Ground-state bootstrap of a Kerr oscillator with one-photon driving

A bosonic mode a has, with no cut-off on the number of quanta,
  H = a†²a² − a†a − (a† + a) − (a†²a + a†a²).
Bound its lowest eigenvalue E₀ on both sides.

Bounds, including derived ones, are rounded outwards (lower ones down, upper ones up). Widths and growth factors come from the printed numbers, and keep two significant digits.

Means are taken in a ground state, averaged over complex conjugation, so they are real. The equation of motion is
  [a, H] = 2a†a² − 2a†a − a² − a − 1
For y(m, n) = ⟨a†ᵐaⁿ⟩, stationarity is the recursion
  2(m − n) y(m + 1, n + 1) − (m − 2n) y(m + 1, n) − (2m − n) y(m, n + 1) + (m − n)(m + n − 2) y(m, n) + n² y(m, n − 1) − m² y(m − 1, n) = 0
Some of its first cases, as ⟨[O, H]⟩ = 0, are
  O = a: 2⟨a†a²⟩ − ⟨a²⟩ − 2⟨a†a⟩ − ⟨a⟩ − 1 = 0
  O = a²: 4⟨a†a³⟩ − 2⟨a³⟩ − 4⟨a†a²⟩ − 4⟨a⟩ = 0
  O = a†a²: 2⟨a†²a³⟩ − 3⟨a†²a²⟩ + ⟨a†a²⟩ + ⟨a²⟩ − 4⟨a†a⟩ = 0
  O = a³: 6⟨a†a⁴⟩ − 3⟨a⁴⟩ − 6⟨a†a³⟩ + 3⟨a³⟩ − 9⟨a²⟩ = 0
No operator lowers the ground energy, so ⟨O†[H, O]⟩ ≥ 0:
  O = a: −2⟨a†²a²⟩ + 3⟨a†a²⟩ + ⟨a†a⟩ + ⟨a⟩ ≥ 0
  O = a†: 2⟨a†²a²⟩ − 3⟨a†a²⟩ + 3⟨a†a⟩ − 5⟨a⟩ − 1 ≥ 0
  O = a†a: ⟨a†a²⟩ + ⟨a⟩ ≥ 0
  O = a²: −4⟨a†³a³⟩ + 6⟨a†²a³⟩ + 4⟨a†a²⟩ ≥ 0
  O = a†²: 4⟨a†³a³⟩ − 6⟨a†²a³⟩ + 24⟨a†²a²⟩ − 32⟨a†a²⟩ + 24⟨a†a⟩ − 28⟨a⟩ ≥ 0

For a short certificate, H equals −8.76 + v†Gv, where the positive pivots of G's Gaussian elimination show that it is a sum of squares:
  v = (a², a†a, a, a†, 1), G = [0.1498, 0, −0.4831, 0, 0.4293; 0, 0.8502, 0.4046, −0.9215, −2.317; −0.4831, 0.4046, 1.7808, −0.4293, −2.563; 0, −0.9215, −0.4293, 1.003, 2.4845; 0.4293, −2.317, −2.563, 2.4845, 7.757], pivots ≈ 0.15, 0.85, 0.030, 0.0014, 0.013
So E₀ ≥ −8.76.

By themselves, squares O†O with O above degree 2 add nothing, since their leading terms can't cancel. They count in the rows that impose both ⟨O†O⟩ ≥ 0 and ⟨O†[H, O]⟩ ≥ 0. The table has the least and greatest ⟨H⟩ that the constraints allow, for all O up to a degree, from exactly checked semidefinite duals. The width between them is relative to 0.642, the best upper bound's gain over the best coherent state, whose energy is about −8.096.

constraints | free moments | lower | upper | width | seconds
squares only | 8 | −8.7398 | none | — | 0.02
both, degree 2 | 7 | −8.7398 | −8.283 | 0.71 | 0.04
both, degree 3 | 10 | −8.738264571 | −8.738191 | 1.1×10⁻⁴ | 0.05
both, degree 4 | 13 | −8.738264571 | −8.738264570 | 1.6×10⁻⁹ | 0.07

A trial state with 70 oscillator states gives E₀ ≤ −8.738264570. With constraints left out at degree 3, each bound's distance from the opposite end of the best interval, [−8.738264571, −8.738264570], grows by the factor in brackets:

restriction | lower | upper
O above degree 2 only annihilates | −8.73903 (×7.7×10⁵) | −8.721 (×230)
O above degree 2 has at most one creation operator | −8.73883 (×5.7×10⁵) | −8.723 (×210)
⟨O†[H, O]⟩ ≥ 0 only to degree 2, stationarity kept | −8.73849 (×2.3×10⁵) | −8.7310 (×99)
⟨O†O⟩ only to degree 2 | −8.73905 (×7.9×10⁵) | −8.7359 (×32)

With ⟨H⟩ at most the trial state's energy, the constraints bound other means, beside uncertified values.

mean of | certified at degree 3 | an optimum with squares only
a†a | [3.89568, 3.89569] | 3.90
a†²a² | [13.10985, 13.10986] | 13.11
a† + a | [3.86091, 3.86092] | 3.86
a†² + a² | [6.73939, 6.73940] | 6.73

The best coherent state, rounded to a = 1.9, gives E₀ ≤ −8.095. The ratio ⟨a†²a²⟩/⟨a†a⟩² is in [0.8638, 0.8639], so the number distribution is narrower than Poisson's. The variance of a + a† is in [0.6240, 0.6242], below the vacuum's 1.